Moment bounds for a ligand-bridged pair of spin-3/2 ions, with an extra electron

The cluster has seven orbitals and nine electrons, with model parameters in eV:
- ions A and B: orbitals d₁, d₂ and d₃ at ε = −4.6; U = 4, J = 0.6
- ligand L: orbital p at ε = −3; U = 3
Each atom has Σ εᵢnᵢ + U Σ nᵢ↑nᵢ↓, plus Kanamori's (U − 5J/2)nᵢnⱼ − 2J Sᵢ·Sⱼ + J(c†ᵢ↑c†ᵢ↓cⱼ↓cⱼ↑ + h.c.) for each pair of its orbitals. The hopping −t Σσ (c†ᵢσ cⱼσ + h.c.) has t = 1 for A(d₁)–L(p) and B(d₁)–L(p).

E(S) is this finite model's lowest energy with total spin S, measured from −12.4 eV, the rounded minimum without hopping. Do high-degree operators on single atoms or bilinears between atoms give the better lower bound?

Bounds are rounded outwards (lower ones down, upper ones up). Gaps and percentages come from the printed numbers.

Writing n(s) for n electrons with spin s, the interacting atoms have these lowest energies at and near their fillings:
- A and B: 2(0) at −5.8; 2(1) at −7; 3(1/2) at −5.4; 3(3/2) at −7.2; 4(0) at −1; 4(1) at −2.2; 5(1/2) at 5
- L: 0(0) at 0; 1(1/2) at −3; 2(0) at −3

Without hopping, a lowest state has 3(3/2) on A, 2(0) on L and 4(1) on B, at −7.2 − 3 − 2.2. With it, numerical eigenvectors give E(1/2) ≤ −0.3541, E(3/2) ≤ −0.3420 and E(5/2) ≤ −0.3722. For certified lower bounds we minimize ⟨H⟩ over symmetric moments that make ⟨X†Y⟩ positive semidefinite for X and Y in one list for the whole cluster, in a state annihilated by Σnᵢ − 9, by the total Sᶻ − S and S⁺, and by operators that lead to an impossible sector. The list always has 1, c, c† and the bilinears within each atom.

One route adds the bilinears between atoms, which gives the D, Q and G conditions. The other makes each interacting atom's density matrix positive, and adds the spin-½ parts of its cubic operators c†cc and quintic ones c†c†ccc, with adjoints, in which just one orbital, a hopping one, appears an odd number of times. For example, with A's orbitals numbered in order, the commutator of c₁↑ with that atom's energy is −4.6c₁↑ + 4n₁↓c₁↑ + 2.2n₂↑c₁↑ + 2.8n₂↓c₁↑ − 0.6S⁻₂c₁↓ + 0.6c†₁↓c₂↓c₂↑ + 2.2n₃↑c₁↑ + 2.8n₃↓c₁↑ − 0.6S⁻₃c₁↓ + 0.6c†₁↓c₃↓c₃↑. Spin dressing adds Sᶻc↑ + S⁻c↓, with an ion's spin and another atom's hopping electron.

constraints | moments for each S | seconds | E(1/2) ≥ | E(3/2) ≥ | E(5/2) ≥ | gap/|E(1/2)|
atomic density matrices | 90, 90, 90 | 0.4 | −0.745 | −0.594 | −0.3723 | 110%
those + cubic | 136, 136, 136 | 1.2 | −0.4421 | −0.4386 | −0.3723 | 25%
those + cubic + quintic | 386, 386, 386 | 5.2 | −0.4343 | −0.4308 | −0.3723 | 23%
DQG | 96, 96, 96 | 0.6 | −0.887 | −0.876 | −0.3723 | 150%
DQG + atomic density matrices | 134, 134, 134 | 1.3 | −0.4296 | −0.4065 | −0.3723 | 21%
both routes | 412, 412, 412 | 6.7 | −0.4020 | −0.3842 | −0.3723 | 14%
both + spin dressing | 529, 529, 529 | 12 | −0.3783 | −0.3683 | −0.3723 | 6.8%

For the doublet, which hopping takes down to −0.354 eV, DQG leaves 6.6 times the gap that the atomic route does. The trial states put the doublet 18.1 meV above the sextet, but the best bracket on E(1/2) is 24.2 meV wide, so the table doesn't prove that order. These are some uncertified optimal moments for S = 1/2, each rounded on its own, where a hop is Σσ (c†c + h.c.).

mean of | first row | with cubic | DQG | last row | trial state, symmetrized
electrons in A(d₁) | 1.036 | 1.372 | 1.028 | 1.073 | 1.032
electrons in A(d₂) | 1.265 | 1.085 | 1.250 | 1.231 | 1.250
electrons in L(p) | 1.870 | 1.917 | 1.945 | 1.932 | 1.938
spin squared on A | 2.762 | 2.797 | 2.765 | 2.800 | 2.809
hop A(d₁)–L(p) | 0.696 | 0.431 | 0.344 | 0.387 | 0.367
spin product of A and B | −2.338 | −2.398 | −2.376 | −2.412 | −2.423

Scaling every hopping changes the comparison as follows, leaving out S = 5/2 (within 1 meV throughout).

S | factor | E(S) ≤ | with cubic | gap | DQG | gap
1/2 | 0.25 | −0.0212 | −0.0286 | 35% | −0.571 | 2593%
1/2 | 0.5 | −0.0857 | −0.1136 | 33% | −0.633 | 639%
1/2 | 2 | −1.5080 | −1.794 | 19% | −1.959 | 30%
1/2 | 4 | −5.6026 | −6.039 | 7.8% | −5.959 | 6.4%
3/2 | 0.25 | −0.0211 | −0.0286 | 36% | −0.571 | 2606%
3/2 | 0.5 | −0.0849 | −0.1133 | 33% | −0.632 | 644%
3/2 | 2 | −1.4176 | −1.724 | 22% | −1.844 | 30%
3/2 | 4 | −5.5154 | −5.843 | 5.9% | −5.5804 | 1.2%